Certifying the spin gap of a C₁₂H₁₂ non-Kekulé diradical with one pentagon in the Hubbard model

The molecule is C₁₂H₁₂, with the SMILES [CH2]C(=C)C(=C)C1=CC(=C)C([CH2])=C1. Its 12 carbons, numbered in that order, have one π orbital each, and the 12 bonds are 1–2–3, 4–5, 6–7–8–9, 10–11, 2–4, 4–6, 6–12, 8–10 and 10–12. The Hamiltonian is H = −t Σ hᵢⱼ + U Σ nᵢ↑nᵢ↓, where hᵢⱼ = Σσ (c†ᵢσ cⱼσ + h.c.) hops along a bond. Here t = 1 and U = 2, so energies are in units of t.

For 12 π electrons in this finite lattice model, E(S) is the lowest energy with total spin S. Which spin lies lowest, and by how much?

Bounds are rounded outwards (lower ones down, upper ones up). Gaps and ratios come from the rounded numbers.

The Hückel levels are −2.3544, −1.9058, −1.1814, −1, −0.5861, 0 (twice), 0.4535, 0.8354, 1.5588, 2 and 2.1799, so 12 free electrons leave an open shell, with two in the two orbitals at 0. That level is spanned by |1⟩ − |3⟩ and |7⟩ − |9⟩ + |11⟩ − |12⟩, which share no atom. The odd ring on atoms 6, 7, 8, 10 and 12 puts the graph outside Lieb's theorem. The table has the first four of the seven possible spins.

S | multiplets | free electrons | E(S) ≤ (Lanczos vector)
0 | 226,512 | −14.06 | −9.3682
1 | 382,239 | −14.06 | −9.3787
2 | 196,625 | −13.02 | −8.7171
3 | 44,044 | −11.18 | −7.5806

The trial states suggest Δ = E(0) − E(1) ≈ 0.0105, but a positive lower bound on Δ needs a lower bound on E(0) above −9.3787. We minimize ⟨H⟩ over moments for which ⟨A†B⟩ is a positive semidefinite matrix, and verify the dual solution in interval arithmetic. The sector enters as ⟨A†Z⟩ = 0 for Z = Σnᵢ − 12 and the total Sᶻ − S and S⁺, which annihilate a multiplet's top state. Moments are averaged over the four permutations of the atoms that preserve H. Rung 0 draws A and B from 1, cᵢσ, nᵢ, nᵢ↑nᵢ↓, cᵢ↑cᵢ↓ and the spins Sᵢ, and each later rung adds a family, all together with adjoints, spin-rotated images and i ↔ j.

rung | added | moments | seconds | E(0) ≥ | E(1) ≥ | Δ ≥ | Δ ≤
0 | – | 257 and 467 | 0.4 | −14.0280 | −14.0280 | −4.6493 | 4.6598
1 | nᵢ↓cᵢ↑ on the 12 atoms | 358 and 669 | 0.6 | −10.1236 | −9.9117 | −0.7449 | 0.5435
2 | Sᶻᵢcⱼ↑ + S⁻ᵢcⱼ↓ on the 12 bonds | 703 and 1388 | 2.9 | −9.6872 | −9.5887 | −0.3085 | 0.2205
3 | Sᶻᵢcₖ↑ + S⁻ᵢcₖ↓ on the 17 pairs i, k two bonds apart | 1499 and 3154 | 25 | −9.5190 | −9.4877 | −0.1403 | 0.1195
4 | c†ᵢσ cⱼσ′ and cᵢσ cⱼσ′ on the 12 bonds | 1828 and 4012 | 47 | −9.5158 | −9.4849 | −0.1371 | 0.1167

No rung proves Δ > 0: the last leaves 0.1476 between the bounds on E(0), which is 14 times the expected gap. The differences of each rung's two lower bounds, −0.2119, −0.0985, −0.0313 and −0.0309 from rung 1 on, are only estimates, and rungs 1, 2, 3 and 4 have the sign opposite to the trial states'.

Fixing Sᶻ = 0 alone could never prove this order, since the triplet has such a component too. At rung 2 the bound with no condition on the spin is −9.6944, against −9.6872 for S = 0.

Some uncertified moments at rung 4, beside the symmetry-averaged trial states', are:

moment | S = 0, optimum | S = 0, trial | S = 1, optimum | S = 1, trial
⟨Sᶻ₁⟩ | 0.000 | 0.000 | 0.287 | 0.293
⟨Sᶻ₂⟩ | 0.000 | 0.000 | −0.065 | −0.070
⟨Sᶻ₄⟩ | 0.000 | 0.000 | 0.028 | 0.036
⟨Sᶻ₅⟩ | 0.000 | 0.000 | −0.036 | −0.071
⟨Sᶻ₆⟩ | 0.000 | 0.000 | −0.036 | −0.057
⟨Sᶻ₇⟩ | 0.000 | 0.000 | 0.157 | 0.183
⟨Sᶻ₈⟩ | 0.000 | 0.000 | −0.027 | −0.039
⟨Sᶻ₉⟩ | 0.000 | 0.000 | 0.138 | 0.145
⟨h₁₂⟩ | 1.205 | 1.217 | 1.204 | 1.213
⟨h₂₄⟩ | 0.726 | 0.679 | 0.723 | 0.697
⟨h₄₅⟩ | 1.497 | 1.556 | 1.486 | 1.532
⟨h₄₆⟩ | 0.784 | 0.732 | 0.791 | 0.748
⟨h₆₇⟩ | 1.125 | 1.140 | 1.118 | 1.135
⟨h₇₈⟩ | 0.995 | 0.965 | 0.990 | 0.965
⟨h₈₉⟩ | 1.387 | 1.425 | 1.382 | 1.425
⟨h₈,₁₀⟩ | 0.683 | 0.653 | 0.687 | 0.653
electrons per orbital at −0.5861 | 1.835 | 1.858 | 1.813 | 1.839
electrons per orbital at 0.0000 | 0.986 | 1.000 | 0.991 | 1.000
electrons per orbital at 0.4535 | 0.201 | 0.155 | 0.217 | 0.169
electrons per orbital at 0.8354 | 0.112 | 0.110 | 0.116 | 0.114

For other values of U the first rungs give these lower bounds on Δ.

U | E(1) ≤ | E(0) ≤ | difference | rung 1 | rung 2
1 | −11.476 | −11.473 | 0.003 | −0.359 | −0.151
4 | −6.464 | −6.439 | 0.025 | −1.252 | −0.500
8 | −3.709 | −3.685 | 0.024 | −1.327 | −0.472
16 | −1.932 | −1.919 | 0.013 | −0.910 | −0.278